Classical Heisenberg spins on the double hcp lattice, with J₁, J₁′, J₁″ and J₂

The infinite double hcp lattice has sites (0,0,0), (0,0,2) of type A and (0,1,−1), (1,0,1) of type B, repeated with periods (1,1,0), (−1,2,0) and (0,0,4), with metric R² = x² + xy + y² + 2z². Each site has a classical unit vector S in three dimensions, and H = Σ J Sᵢ·Sⱼ, counting each pair once, with couplings labelled by symmetry class.

class | R² | example | pairs per site
1 | 3 | (0,0,0) to (1,0,1), A–B | 3
1′ | 3 | (0,0,0) to (1,1,0), A–A | 3/2
1″ | 3 | (1,0,1) to (0,2,1), B–B | 3/2
2 | 6 | (0,0,0) to (0,2,1), A–B | 3

Bound the ground-state energy per site, E₀, for (J₁, J₁′, J₁″, J₂) = (20, 11, 8, 2), (−3, 3, 1, −1), (5, −1, 4, −2) and (−8, 8, −3, 2).

Decimal bounds are rounded outwards (lower ones down, upper ones up). Gaps come from the printed bounds.

The Luttinger–Tisza method relaxes |S| = 1 on every site to ⟨|S|²⟩ = 1 on average. The energy is then a quadratic form in Fourier modes, so E₀ ≥ min λ(k), where λ is the lowest eigenvalue of Λ = ½ Σ J e^(ik·r), summed over the separations r from one sublattice to another. Here k·r = ux + vy + wz, and the sublattices are those of (0,0,0), (0,0,2), (1,0,1) and (0,1,−1). The nonzero upper entries are
Λ₁₁ = Λ₂₂ = J₁′(cos(2u−v) + cos(u+v) + cos(u−2v))
Λ₁₃ = (1/2)J₁(e^(i(u+w)) + e^(i(−v+w)) + e^(i(−u+v+w))) + (1/2)J₂(e^(i(2u−2v+w)) + e^(i(2v+w)) + e^(i(−2u+w)))
Λ₁₄ = (1/2)J₁(e^(i(u−v−w)) + e^(i(v−w)) + e^(i(−u−w))) + (1/2)J₂(e^(i(2u−w)) + e^(i(−2v−w)) + e^(i(−2u+2v−w)))
Λ₂₃ = (1/2)J₁(e^(i(u−w)) + e^(i(−v−w)) + e^(i(−u+v−w))) + (1/2)J₂(e^(i(2u−2v−w)) + e^(i(2v−w)) + e^(i(−2u−w)))
Λ₂₄ = (1/2)J₁(e^(i(u−v+w)) + e^(i(v+w)) + e^(i(−u+w))) + (1/2)J₂(e^(i(2u+w)) + e^(i(−2v+w)) + e^(i(−2u+2v+w)))
Λ₃₃ = Λ₄₄ = J₁″(cos(2u−v) + cos(u+v) + cos(u−2v))

Symmetric points of the zone, with some exact eigenvalues, are:
k₁ = (0°, 0°, 0°): 3J₁′, 3J₁″, and two more
k₂ = (0°, 0°, 45°)
k₃ = (120°, 0°, 0°): −3J₁″/2 (×2), −3J₁′/2 (×2)
k₄ = (60°, −60°, 0°): −J₁″, −J₁′, and two more
k₅ = (120°, 0°, 45°): −3J₁″/2 (×2), −3J₁′/2 (×2)
k₆ = (120°, 60°, 45°)

For (20, 11, 8, 2), in terms of each class's mean C = ⟨Sᵢ·Sⱼ⟩, the energy per site is E = 60C₁ + (33/2)C₁′ + 12C₁″ + 6C₂ ≥ −189/2. A squared sum of the spins a, b, c, … of a cluster is never negative, and averaging it over the cluster's symmetry images constrains these means. Brackets give the classes of its pairs. Elaborate squares can do better than simple ones, but are listed only where they match the best bound from λ.
On the tetrahedron a (0,0,0), b (1,0,1), c (−1,1,1), d (0,2,1) [ab, ac in class 1; bc, bd, cd in 1″; ad in 2], ⟨|a + b + c − d|²⟩ = 4 + 4C₁ − 2C₁″ − 2C₂, so L₁ = 2 + 2C₁ − C₁″ − C₂ ≥ 0.
On the regular tetrahedron a (2,−1,0), b (0,0,0), c (1,1,0), d (1,0,1) [ad, bd, cd in 1; ab, ac, bc in 1′], L₂ = ⟨|a + b + c + 2d|²⟩ = 7 + 12C₁ + 6C₁′ ≥ 0.
On the square a (0,0,0), b (1,1,0), c (−1,1,1), d (0,2,1) [ac, bd in 1; ab in 1′; cd in 1″; ad, bc in 2], ⟨|a − b + c − d|²⟩ = 4 + 4C₁ − 2C₁′ − 2C₁″ − 4C₂, so L₃ = 2 + 2C₁ − C₁′ − C₁″ − 2C₂ ≥ 0.
On the regular octahedron a (0,0,0), b (1,1,0), c (−1,2,0), d (1,0,1), e (−1,1,1), f (0,2,1) [ad, ae, bd, bf, ce, cf in 1; ab, ac, bc in 1′; de, df, ef in 1″; af, be, cd in 2], ⟨|a + b + c + d + e + f|²⟩ = 6 + 12C₁ + 6C₁′ + 6C₁″ + 6C₂, so L₄ = 1 + 2C₁ + C₁′ + C₁″ + C₂ ≥ 0. So E + 38 = (3/2)L₁ + (1/2)L₂ + 6L₃ + (39/2)L₄ ≥ 0.
In floating point, λ = −37.6532, −18.3855, −33/2, −23.5801, −33/2, −19.5125 at the symmetric points. The least found is −37.6595, at k = (12.7°, 0°, 0°). A grid of N steps along each reciprocal period misses at most B(2π/N)²/8, where B sums bounds on Λ's second derivatives in those phases. With B = 2051/24, the grids N = 8, 64, 2048 (refined only where needed, in interval arithmetic) have the least λ = −37.6532, −37.6595, −37.6595, and so prove E₀ ≥ −44.3, −37.77, −37.6597, in 20 s. The eigenvector there would need |S|² = (0.93, 0.93, 1.07, 1.07) on the sublattices.
Lyons and Kaplan fix ⟨|S|²⟩ on each type of site, so a shift of Λ’s diagonal that sums to zero costs unit spins nothing. Adding −41/10 on A and 41/10 on B lifts the least λ to −37.5227, at k = (17.3°, 0°, 0°). With B = 2051/24, the grid N = 8192 has the least λ = −37.5227, and so proves E₀ ≥ −37.5228, in 30 s.
Coplanar spins at azimuth k·r + φ on the site at r (one φ for each sublattice), with k = (17.3°, 0°, 0°), φ = (0°, 0°, 180°, 180°), all at polar angle 90° (as whenever none is given), have C = (−0.969841, 0.910886, 0.910886, −0.882091) and E ≤ −37.5227. So −37.5228 ≤ E₀ ≤ −37.5227. Relative to the size of the upper bound, the gaps were 152% (bonds), 1.3% (squares), 0.37% (Luttinger–Tisza) and 0.00027% (Lyons–Kaplan, all from the grid and rounding).

For (−3, 3, 1, −1), E = −9C₁ + (9/2)C₁′ + (3/2)C₁″ − 3C₂ ≥ −18.
On the sites of L₂, L₅ = ⟨|a + b + c − 2d|²⟩ = 7 − 12C₁ + 6C₁′ ≥ 0.
On a (0,0,0), b (1,1,0), c (−1,2,0), d (1,0,1), e (0,2,1) [ad, bd, be, ce in 1; ab, ac, bc in 1′; de in 1″; ae, cd in 2], ⟨|a + b + c − d − 2e|²⟩ = 8 − 12C₁ + 6C₁′ + 4C₁″ − 6C₂, so L₆ = 4 − 6C₁ + 3C₁′ + 2C₁″ − 3C₂ ≥ 0. So E + 25/4 = (1/4)L₅ + L₆ + (1/2)(1 − C₁″) ≥ 0.
Here λ = −6.3693, −3, −9/2, −3, −9/2, −3 at the symmetric points. The least found is −6.3693, at k₁. That is weaker than the bound so far. The eigenvector at (0°, 0°, 0°) would need |S|² = (0.76, 0.76, 1.24, 1.24) on the sublattices.
Adding −19/12 on A and 19/12 on B lifts the least λ to −73/12, at k₁, k₃ and k₅. With B = 265/12, the grid N = 2048 has the least λ = −73/12, and so proves E₀ ≥ −6.0834, in 10 s.
Collinear spins with k = (0°, 0°, 0°), φ = (0°, 0°, 0°, 0°) have C = (1, 1, 1, 1) and E = −6. Noncoplanar spins with k = (120°, 0°, 0°), φ = (0°, 180°, 180°, 0°) and polar angles (27.3°, 27.3°, 0°, 0°) have C = (0.88862, 0.68446, 1, 0.88862) and E ≤ −6.0833. So −6.0834 ≤ E₀ ≤ −6.0833. The gaps were 196% (bonds), 2.7% (squares) and 0.0016% (Lyons–Kaplan, all from the grid and rounding).

For (5, −1, 4, −2), E = 15C₁ − (3/2)C₁′ + 6C₁″ − 6C₂ ≥ −57/2.
On the regular tetrahedron a (0,0,0), b (0,−1,1), c (1,0,1), d (−1,1,1) [ab, ac, ad in 1; bc, bd, cd in 1″], ⟨|a + b + c + d|²⟩ = 4 + 6C₁ + 6C₁″, so L₇ = 2 + 3C₁ + 3C₁″ ≥ 0.
On the sites of L₂, ⟨|a + b + c + d|²⟩ = 4 + 6C₁ + 6C₁′, so L₈ = 2 + 3C₁ + 3C₁′ ≥ 0. So E + 25/2 = (21/8)L₃ + (23/8)L₇ + (3/8)L₈ + (3/4)(1 − C₂) ≥ 0.
Here λ = −7.2154, −5.3362, −6, −12.7805, −6, −9.6701 at the symmetric points. The least found is −12.7805, at k₄. That is weaker than the bound so far. The eigenvector at (120°, 60°, 0°) would need |S|² = (0.78, 0.78, 1.22, 1.22) on the sublattices.
Adding −5/2 on A and 5/2 on B lifts the least λ to −25/2, at k₄.
Collinear spins with k = (60°, −60°, 0°), φ = (0°, 0°, 120°, −120°) have C = (−1/3, −1/3, −1/3, 1) and E = −25/2. So E₀ = −25/2. The gaps were 128% (bonds) and 0 (squares).

For (−8, 8, −3, 2), E = −24C₁ + 12C₁′ − (9/2)C₁″ + 6C₂ ≥ −93/2.
On the sites of L₂, ⟨|a + b + c − d|²⟩ = 4 − 6C₁ + 6C₁′, so L₉ = 2 − 3C₁ + 3C₁′ ≥ 0.
On the sites of L₁, L₁₀ = ⟨|a − b − c + 2d|²⟩ = 7 − 4C₁ − 6C₁″ + 4C₂ ≥ 0.
On the sites of L₃, ⟨|a − b − c + d|²⟩ = 4 − 4C₁ − 2C₁′ − 2C₁″ + 4C₂, so L₁₁ = 2 − 2C₁ − C₁′ − C₁″ + 2C₂ ≥ 0. So E + 37/2 = (5/8)L₅ + (7/2)L₉ + (3/8)L₁₀ + (9/4)L₁₁ ≥ 0.
Here λ = −16.9182, −13.3387, −12, −17.5416, −12, −13.8248 at the symmetric points. The least found is −17.5416, at k₄. With B = 1325/24, the grids N = 8, 64, 8192 each have the least λ = −17.5416, and so prove E₀ ≥ −21.8, −17.609, −17.5417, in 0.9 s. The eigenvector at (60°, −60°, 0°) would need |S|² = (1.37, 1.37, 0.63, 0.63) on the sublattices.
Adding 3/5 on A and −3/5 on B lifts the least λ to −17.3327, at k₄. With B = 1325/24, the grid N = 8192 has the least λ = −17.3327, and so proves E₀ ≥ −17.3328, in 1 s.
Collinear spins with k = (60°, −60°, 0°), φ = (0°, 0°, −60°, 60°) have C = (1/3, −1/3, −1/3, −1) and E = −33/2. Coplanar spins with k = (60°, −60°, 0°), φ = (0°, 0°, −60°, 60°) and polar angles (71.5°, 71.5°, 42.3°, 42.3°) have C = (0.44743, −0.19909, 0.39607, −0.40355) and E ≤ −17.3310. So −17.3328 ≤ E₀ ≤ −17.3310. The gaps were 168% (bonds), 6.7% (squares), 1.2% (Luttinger–Tisza) and 0.010% (Lyons–Kaplan).